Quantum Max Cut on a graph with 6 vertices and 10 edges, with weights

On 6 qubits, hᵢⱼ = (1 − SWAPᵢⱼ)/2 projects on a singlet. Bound the top eigenvalue λ of Σ w hᵢⱼ over the 10 edges:
w = 2 on 2–3, 2–4, 2–5, 4–6
w = 1 on 1–2, 1–6, 3–4, 3–6, 4–5, 5–6

Bounds are rounded outwards (lower ones down, upper ones up). Percentages come from the printed bounds, and the share of λ that the matching achieves is rounded down.

Any state's score bounds λ from below. A maximum cut, {1,3,4,5} | {2,6}, misses 3–4, 4–5, and scores 12/2 as a product state. Singlets on the matching 2–5, 4–6 leave 1/4 on the other edges, and score 4 + 10/4 = 6.5.

From above, a star of d edges has Σh ≤ (d+1)/2, so the positive parts of 2⟨h⟩ − 1 form a fractional matching. Its dual, yᵢ + yⱼ ≥ w with y = 2 on {2} and 1 on {4,6} (0 elsewhere), gives λ ≤ (14 + 4)/2 = 9.

Squares of Hermitian operators are nonnegative, and expand by h² = h and {hᵢⱼ, hᵢₖ} = (hᵢⱼ + hᵢₖ − hⱼₖ)/2. Images are under (3 5).
  (5 − 2(h₁₂ + h₂₃ + h₂₄ + h₂₅))² = 25 − 10(h₁₂ + h₂₃ + h₂₄ + h₂₅) − 2(h₁₃ + h₁₄ + h₁₅ + h₃₄ + h₃₅ + h₄₅), weight 3
  (10 − 2h₁₂ − 5(h₂₃ + h₂₄ + h₂₅))² = 100 − 21h₁₂ − 45(h₂₃ + h₂₄ + h₂₅) − 5(h₁₃ + h₁₄ + h₁₅) − 12.5(h₃₄ + h₃₅ + h₄₅), weight 10
  (3 − (h₁₆ + h₃₆ + h₅₆) − 2h₄₆)² = 9 − 3(h₁₆ + h₃₆ + h₅₆) − 5h₄₆ − 0.5(h₁₃ + h₁₅ + h₃₅) − (h₁₄ + h₃₄ + h₄₅), weight 32
  (8 − 3h₁₆ − 2(h₃₆ + h₅₆) − 6h₄₆)² = 64 − 24h₁₆ − 17(h₃₆ + h₅₆) − 39h₄₆ − 3(h₁₃ + h₁₅) − 9h₁₄ − 6(h₃₄ + h₄₅) − 2h₃₅, weight 6
  (3 − 2(h₃₄ + h₃₆ + h₄₆))² = 9 − 6(h₃₄ + h₃₆ + h₄₆), weight 7, 2 images
The weighted sum is ≥ 0, with constant 3×25 + 10×100 + 32×9 + 6×64 + 2×7×9 = 1873. Dropping non-edges, each coefficient of −h should reach 240w:
  1–2: 3×10 + 10×21 = 240
  1–6: 32×3 + 6×24 = 240
  2–3, 2–5: 3×10 + 10×45 = 480
  2–4: 3×10 + 10×45 = 480
  3–4, 4–5: 3×2 + 10×12.5 + 32×1 + 6×6 + 7×6 = 241
  3–6, 5–6: 32×3 + 6×17 + 7×6 = 240
  4–6: 32×5 + 6×39 + 2×7×6 = 478, short by 2
Since h ≤ 1, λ ≤ (1873 + 2)/240 = 7.8125.

Diagonalization certifies 7.65913 ≤ λ ≤ 7.65914. Measured from the lower end, the stars are 18% off and these squares 2.0%. At level k of a hierarchy, a semidefinite program finds the best sum of squares of degree-k polynomials in Paulis or swaps:
  Pauli level 1 (11 moments): λ ≤ 11.0001, 44% off
  swap level 1 (38 moments): λ ≤ 7.6742, 0.20% off
  Pauli level 2 (38 moments): λ ≤ 7.6619, 0.036% off
  swap level 2 (47 moments, 0.3 s): λ ≤ 7.65914, <0.001% off

Uncertified ⟨h⟩ at swap level 1 (in brackets, the top eigenstate), for one edge of each symmetry class: 0.50 (0.52) on 1–2, 0.55 (0.54) on 1–6, 0.67 (0.67) on 2–3, 0.60 (0.59) on 2–4, 0.05 (0.04) on 3–4, 0.50 (0.52) on 3–6, 0.82 (0.81) on 4–6.

Total spin 3 scores 0. For each lower total spin S, the top eigenvalue, and its bound from swap level 1 with ⟨hS²⟩ = S(S+1)⟨h⟩ imposed:
  S = 2, irrep [5,1], dimension 6 − 1 = 5: x/2 ≈ 4.842, where x³ − 17x² + 82x − 108 = 0; bound 4.843
  S = 1, irrep [4,2], dimension 15 − 6 = 9: 7.659; bound 7.666
  S = 0, irrep [3,3], dimension 20 − 15 = 5: x/2 ≈ 7.186, where x² − 23x + 124 = 0; bound 7.187
Only S = 1 has a bound reaching λ.

By the printed squares alone, the matching achieves 6.5/7.8125 ≥ 83.2% of λ.